Onsager's lower bound for Kr¹⁴⁺

Kr¹⁴⁺ (titanium-like krypton) has 22 electrons and a fixed nucleus, with H = Σᵢ(−½∇ᵢ² − 36/rᵢ) + W (continuum, nonrelativistic, atomic units), where W sums 1/rᵢⱼ over 231 pairs. Bound its lowest energy E by replacing W with a one-electron potential.

Bounds are rounded outwards (lower ones down, upper ones up). Gaps and percentages come from the printed numbers.

The Hartree–Fock determinant [Ar] 3d⁴ ⁵D gives E ≤ −2660.6. Its repulsion, 688.5, is a spherical Hartree energy of 769.2 less X = 80.7 for exchange and self-interaction. Dropping W leaves hydrogenic shells with 2, 8 and 12 electrons, so E ≥ −36²(2/2 + 8/8 + 12/18) = −3456.0.

Smear each electron into a unit cloud ∝ exp(−|x − xᵢ|²/s²). By Newton's theorem two clouds repel by at most 1/rᵢⱼ, and the 22 clouds minus any screening charge σ have positive Coulomb energy, a square that we drop. If σ is a sum of Gaussians with charges q and radii a,

W ≥ Σᵢu(rᵢ) − D,  u(r) = Σq erf(r/√(a² + s²))/r − 1/(√(2π)s),  D = ΣΣqq′/√(π(a² + a′²)).

The electrons are now independent, so E is at least the sum of the 22 lowest levels of −½∇² − 36/r + u, less D. One Gaussian, with q = 19.3, a = 0.23 and s = 0.089, makes u = 19.3 erf(r/√0.060821)/r − 1/(0.089√(2π)) and D = 19.3²/(0.23√(2π)) ≤ 646.10. Sturm counts bound the levels from below, per electron: 1s² −565.28, 2s² −91.38, 2p⁶ −88.07, 3s² −29.39, 3p⁶ −27.23, 3d⁴ −22.24, so E ≥ −2152.86 − 646.10 ≥ −2799.0.

Mean radii run from 0.042 to 0.50, so let each electron take, at each r, the allowed s that makes u largest. Each row refits the parameters (the first four rows start from the later ones), and its gap is measured from −2660.6.

Gaussians in σ | total charge | allowed widths | E ≥ | gap | gap/X | seconds
1 | 19.3 | 0.089 | −2799.0 | 138.4 | 1.71 | 0.5
4 | 21.9 | 0.079 | −2778.1 | 117.5 | 1.46 | 0.5
3 | 22.04 | 0.052, 0.15 | −2747.0 | 86.4 | 1.07 | 0.5
3 | 22 | 0.04, 0.076, 0.17 | −2740.0 | 79.4 | 0.984 | 0.5
1 | 18.4 | all | −2769.5 | 108.9 | 1.35 | 0.3
2 | 21.4 | all | −2735.1 | 74.5 | 0.923 | 0.4
3 | 21.7 | all | −2732.8 | 72.2 | 0.895 | 1
4 | 22 | all | −2732.7 | 72.1 | 0.893 | 1

Of the first row's gap, more Gaussians alone remove 15%, free widths alone 21%, and both 48%.

With the single width 0.079, (q, a) = (1.4, 0.08), (6.8, 0.14), (5.7, 0.37), (8, 0.44) gives D ≤ 686.27 and, per electron, the lower bounds 1s² −556.36, 2s² −89.54, 2p⁶ −84.98, 3s² −27.39, 3p⁶ −25.30, 3d⁴ −20.87, so E ≥ −2091.74 − 686.27 ≥ −2778.1.

The last row's (q, a) = (1.7, 0.041), (5.8, 0.12), (6.7, 0.3), (7.8, 0.51) gives D ≤ 739.48 (the unrounded sum of self-energies near 28.1, 112, 59.7, 47.6 and cross terms near 87.7, 42.4, 29.2, 136, 97.4, 99.7). At a few radii, with one term for each Gaussian and the smeared electron's self-energy last, adding the terms as rounded:

r | best s | u(r) | screened charge 36 − ru
0.02 | 0.029 | 36 + 53 + 25 + 17 − 14 = 117 | 33.7
0.05 | 0.036 | 27.4 + 49.6 + 24.8 + 17.2 − 11.1 = 107.9 | 30.6
0.1 | 0.053 | 16.4 + 41.7 + 24.0 + 16.9 − 7.5 = 91.5 | 26.9
0.2 | 0.088 | 8.5 + 27.3 + 21.3 + 16.2 − 4.5 = 68.8 | 22.2
0.5 | 0.20 | 3.40 + 11.57 + 12.73 + 12.53 − 1.99 = 38.24 | 16.9
1 | 0.43 | 1.70 + 5.79 + 6.65 + 7.53 − 0.93 = 20.74 | 15.3

Its lowest levels, beside those of the bare nucleus:

subshell | electrons | −36²/2n² | level ≥ | running sum
1s | 2 | −648 | −537.72 | −1075.44
2s | 2 | −162 | −86.25 | −1247.94
2p | 6 | −162 | −80.44 | −1730.58
3s | 2 | −72.0 | −24.96 | −1780.50
3p | 6 | −72.0 | −22.80 | −1917.30
3d | 4 | −72.0 | −18.97 | −1993.18

So E ≥ −1993.18 − 739.48 ≥ −2732.7, and the gap of 72.1 is 2.7% of the upper bound's size and 10% of the repulsion. Deleting each Gaussian in turn, without refitting, costs 26, 128, 66 and 50.

Evaluating each step in the determinant splits the gap (uncertified):

source | first row | last row
smearing | 68.3 | 32.0
square: clouds about their spherical mean | 47.8 | 39.1
square: that mean minus σ | 17.6 | 0.3
the rest: orbital relaxation, mesh and rounding | 4.7 | 0.7

The hole energy, u minus the potential of σ, stands in for exchange. Per electron:

orbital | ⟨r⟩ | s there | exchange | hole energy | ratio
1s | 0.042 | 0.034 | −12.2 | −18.7 | 1.5
2s | 0.19 | 0.085 | −4.49 | −7.94 | 1.8
2p | 0.16 | 0.074 | −4.38 | −8.87 | 2.0
3s | 0.50 | 0.20 | −1.89 | −3.49 | 1.8
3p | 0.50 | 0.20 | −1.70 | −3.59 | 2.1
3d | 0.46 | 0.18 | −1.75 | −3.63 | 2.1

Summed over the determinant's electrons, hole energies overshoot exchange by 13, 34 and 22 in shells n = 1, 2 and 3. The gap is 3.9 times the 3d orbital's binding energy, 18.3, far too coarse for ionization energies.